Where Temple's bound loses for ¹Σg⁺, ³Σu⁺ and ¹Σu⁺ in Be₂⁶⁺ at R = 1 bohr

Two electrons move in the continuum around fixed nuclei: Be(1) and Be(2) are a distance R apart, where R = 1. In atomic units Ĥ = h₁ + h₂ + 1/r₁₂, with h = −∇²/2 − 4/r_Be(1) − 4/r_Be(2). Energies omit the nuclear repulsion, 16/1 = 16. The point group is D∞h, of whose rotations about the z axis only multiples of 45° are used to sort the states. In each of the sectors ¹Σg⁺ (totally symmetric), ³Σu⁺ (transforming like z) and ¹Σu⁺, the levels are E₀ ≤ E₁ ≤ …, with each multiplet counted once. How is a trial function's residual spread over kinetic energy, and what does weighting it gain?

Bounds are rounded outwards (lower ones and ρ down, upper ones up), and gaps and percentages come from the printed numbers. Gaps, w and w·m are rounded up, and shares of ‖r‖² down.

Certified lower bounds on the levels of h include −12.740 (1σg), −11.132 (1σu), −4.617 (2σg) and −3.923 (2σu). Their sums bound the levels of Ĥ, as the repulsion is positive. Bazley's projection, 1/r₁₂ ≥ (Q r₁₂ Q)⁻¹ with Q spanned by the pairs of 36 orbitals, restores part of it:

sector | some low configurations without repulsion | Bazley's E₀ ≥ | Bazley's E₁ ≥
¹Σg⁺ | (1σg)² −25.480, (1σu)² −22.264, 1σg 2σg −17.357 | −23.928 | −20.565
³Σu⁺ | 1σg 1σu −23.872, 1σg 2σu −16.663, 1σu 2σg −15.749 | −22.858 | −15.968
¹Σu⁺ | 1σg 1σu −23.872, 1σg 2σu −16.663, 1σu 2σg −15.749 | −21.687 | −15.936

For a normalized ψ of K symmetrized correlated Gaussians, λ = ⟨Ĥ⟩ is an upper bound and r = (Ĥ − λ)ψ is the residual. If λ < ρ ≤ E₁, then (Ĥ − E₀)(Ĥ − ρ) ≥ 0, which gives Temple's E₀ ≥ λ − ‖r‖²/(ρ − λ). Even with half its kinetic energy, h is certified to stay above −22. So with T the electrons' kinetic energy and any s > 0, Ĥ + c ≥ (T + s)/2 for c = 44 + s/2. Dividing the product by Ĥ + c discounts the residual's short wavelengths, and gives the weighted bound E₀ ≥ λ − μ(ρ + c)/(ρ − λ) for a certified μ ≥ 2⟨r|(T + s)⁻¹|r⟩. Both norms are rounded up far enough to cover the rounding of λ.

Both norms come from m(t) = ⟨r|exp(−tT)|r⟩, in which kinetic energies above about 1/t are damped: ‖r‖² = m(0), and μ must be at least 2∫exp(−st)m(t)dt over t > 0. That integrand is convex, so trapezoids overestimate it, and any μ ≥ Σ w·m will do. The weight w is exp(−st) times the lengths of the intervals beside t, with 2/s for the unbounded one. Each sector's first table has m for several bases, and that sum for the largest, all rounded up. Its second compares some smaller bases' gaps with their error, estimated by the height δ of their λ above the best one.

¹Σg⁺ has ρ = −20.565, s = 10 and c = 49:

t | m, K = 8 | m, K = 32 | m, K = 128 | w | w·m
0 | 58.2 | 10.8 | 1.35 | 2.00×10⁻⁷ | 2.70×10⁻⁷
2×10⁻⁷ | not computed | not computed | 0.153 | 1.00×10⁻⁶ | 1.53×10⁻⁷
1×10⁻⁶ | not computed | not computed | 0.0374 | 4.80×10⁻⁶ | 1.80×10⁻⁷
5×10⁻⁶ | not computed | 2.89 | 0.0121 | 1.90×10⁻⁵ | 2.30×10⁻⁷
2×10⁻⁵ | not computed | 0.909 | 0.00393 | 9.50×10⁻⁵ | 3.74×10⁻⁷
0.0001 | 22.7 | 0.284 | 0.00122 | 0.000480 | 5.86×10⁻⁷
0.0005 | 6.86 | 0.0803 | 0.000421 | 0.00190 | 8.00×10⁻⁷
0.002 | 1.91 | 0.0258 | 0.000144 | 0.00932 | 1.35×10⁻⁶
0.01 | 0.479 | 0.00561 | 2.20×10⁻⁵ | 0.0435 | 9.57×10⁻⁷
0.05 | 0.0805 | 0.000647 | 1.99×10⁻⁶ | 0.116 | 2.31×10⁻⁷
0.2 | 0.0139 | 4.20×10⁻⁵ | 2.28×10⁻⁷ | 0.0474 | 1.09×10⁻⁸

The sum is at most 5.15×10⁻⁶. With μ = 5.15×10⁻⁶ and λ = −23.8533228 the gap is 5.15×10⁻⁶·28.435/3.2883228 ≤ 0.0000446, against Temple's 1.35/3.2883228 ≤ 0.411. So E₀ ∈ [−23.8533674, −23.8533228].

K | λ | δ | ‖r‖² | μ | Temple gap/δ | weighted gap/δ
1 | −22.254 | 1.60 | 125 | 2.47 | 46 | 26
2 | −23.259 | 0.594 | 125 | 0.930 | 78 | 17
4 | −23.679 | 0.174 | 87.9 | 0.358 | 162 | 19
8 | −23.820 | 0.0333 | 58.2 | 0.0786 | 537 | 21
32 | −23.85291 | 0.000413 | 10.8 | 0.00105 | 7953 | 22

³Σu⁺ has ρ = −15.968, s = 10 and c = 49:

t | m, K = 8 | m, K = 32 | m, K = 128 | w | w·m
0 | 43.1 | 7.18 | 1.44 | 2.00×10⁻⁷ | 2.88×10⁻⁷
2×10⁻⁷ | not computed | not computed | 0.108 | 1.00×10⁻⁶ | 1.08×10⁻⁷
1×10⁻⁶ | not computed | not computed | 0.0175 | 4.80×10⁻⁶ | 8.40×10⁻⁸
5×10⁻⁶ | not computed | 0.805 | 0.00524 | 1.90×10⁻⁵ | 9.96×10⁻⁸
2×10⁻⁵ | 21.2 | 0.302 | 0.00229 | 9.50×10⁻⁵ | 2.18×10⁻⁷
0.0001 | 8.00 | 0.0990 | 0.000807 | 0.000480 | 3.88×10⁻⁷
0.0005 | 1.67 | 0.0259 | 0.000249 | 0.00190 | 4.74×10⁻⁷
0.002 | 0.573 | 0.00827 | 6.83×10⁻⁵ | 0.00932 | 6.37×10⁻⁷
0.01 | 0.174 | 0.00188 | 9.33×10⁻⁶ | 0.0435 | 4.06×10⁻⁷
0.05 | 0.0240 | 0.000230 | 9.90×10⁻⁷ | 0.116 | 1.15×10⁻⁷
0.2 | 0.00255 | 3.53×10⁻⁵ | 1.17×10⁻⁷ | 0.0474 | 5.55×10⁻⁹

The sum is at most 2.83×10⁻⁶. With μ = 2.83×10⁻⁶ and λ = −22.8411378 the gap is 2.83×10⁻⁶·33.032/6.8731378 ≤ 0.0000137, against Temple's 1.44/6.8731378 ≤ 0.210. So E₀ ∈ [−22.8411515, −22.8411378].

K | λ | δ | ‖r‖² | μ | Temple gap/δ | weighted gap/δ
2 | −22.495 | 0.346 | 143 | 0.744 | 63 | 11
4 | −22.752 | 0.0891 | 89.2 | 0.187 | 148 | 10
8 | −22.828 | 0.0131 | 43.1 | 0.0258 | 480 | 9.5
16 | −22.8396 | 0.00154 | 19.0 | 0.00384 | 1795 | 12
32 | −22.84100 | 0.000138 | 7.18 | 0.000364 | 7570 | 13

¹Σu⁺ has ρ = −15.936, s = 10 and c = 49:

t | m, K = 8 | m, K = 32 | m, K = 128 | w | w·m
0 | 38.3 | 7.24 | 1.50 | 2.00×10⁻⁷ | 3.00×10⁻⁷
2×10⁻⁷ | not computed | not computed | 0.210 | 1.00×10⁻⁶ | 2.10×10⁻⁷
1×10⁻⁶ | not computed | not computed | 0.0563 | 4.80×10⁻⁶ | 2.71×10⁻⁷
5×10⁻⁶ | not computed | not computed | 0.0183 | 1.90×10⁻⁵ | 3.48×10⁻⁷
2×10⁻⁵ | not computed | 0.742 | 0.00660 | 9.50×10⁻⁵ | 6.27×10⁻⁷
0.0001 | 8.61 | 0.328 | 0.00174 | 0.000480 | 8.36×10⁻⁷
0.0005 | 3.25 | 0.0900 | 0.000466 | 0.00190 | 8.86×10⁻⁷
0.002 | 1.48 | 0.0246 | 0.000124 | 0.00932 | 1.16×10⁻⁶
0.01 | 0.379 | 0.00457 | 2.30×10⁻⁵ | 0.0435 | 1.01×10⁻⁶
0.05 | 0.0530 | 0.000566 | 2.79×10⁻⁶ | 0.116 | 3.24×10⁻⁷
0.2 | 0.00564 | 7.54×10⁻⁵ | 2.30×10⁻⁷ | 0.0474 | 1.10×10⁻⁸

The sum is at most 5.99×10⁻⁶. With μ = 5.99×10⁻⁶ and λ = −21.4451254 the gap is 5.99×10⁻⁶·33.064/5.5091254 ≤ 0.0000360, against Temple's 1.50/5.5091254 ≤ 0.273. So E₀ ∈ [−21.4451614, −21.4451254].

K | λ | δ | ‖r‖² | μ | Temple gap/δ | weighted gap/δ
2 | −21.096 | 0.349 | 126 | 0.696 | 70 | 13
4 | −21.329 | 0.116 | 83.2 | 0.232 | 133 | 12
8 | −21.418 | 0.0271 | 38.3 | 0.0508 | 258 | 11
16 | −21.4412 | 0.00393 | 18.6 | 0.00855 | 860 | 13
32 | −21.44475 | 0.000375 | 7.24 | 0.00105 | 3505 | 17

At most 2.72 m(t) of ‖r‖² can lie at kinetic energies T < 1/t, so the rest lies higher. That share is shown for the largest basis, using a lower bound on its ‖r‖². The table also gives the factors by which the error and the two norms fall as K grows, and the enclosure's width relative to the ionization energy (the ion's ground energy, from a separate trial function, less this level's upper bound: −12.737 + 23.853 = 11.116 for ¹Σg⁺, −12.737 + 22.841 = 10.104 for ³Σu⁺, −12.737 + 21.445 = 8.708 for ¹Σu⁺).

sector | share of ‖r‖² | K | δ falls by | μ by | ‖r‖² by | width | seconds for the largest basis
¹Σg⁺ | 1 − 2.72·0.0374/1.34 ≥ 92% at T > 1000000 | 4 → 32 | 421 | 341 | 8.1 | 0.00040% | 19
³Σu⁺ | 1 − 2.72·0.108/1.42 ≥ 79% at T > 5000000 | 8 → 32 | 95 | 71 | 6.0 | 0.00014% | 20
¹Σu⁺ | 1 − 2.72·0.0563/1.49 ≥ 89% at T > 1000000 | 8 → 32 | 72 | 48 | 5.3 | 0.00041% | 19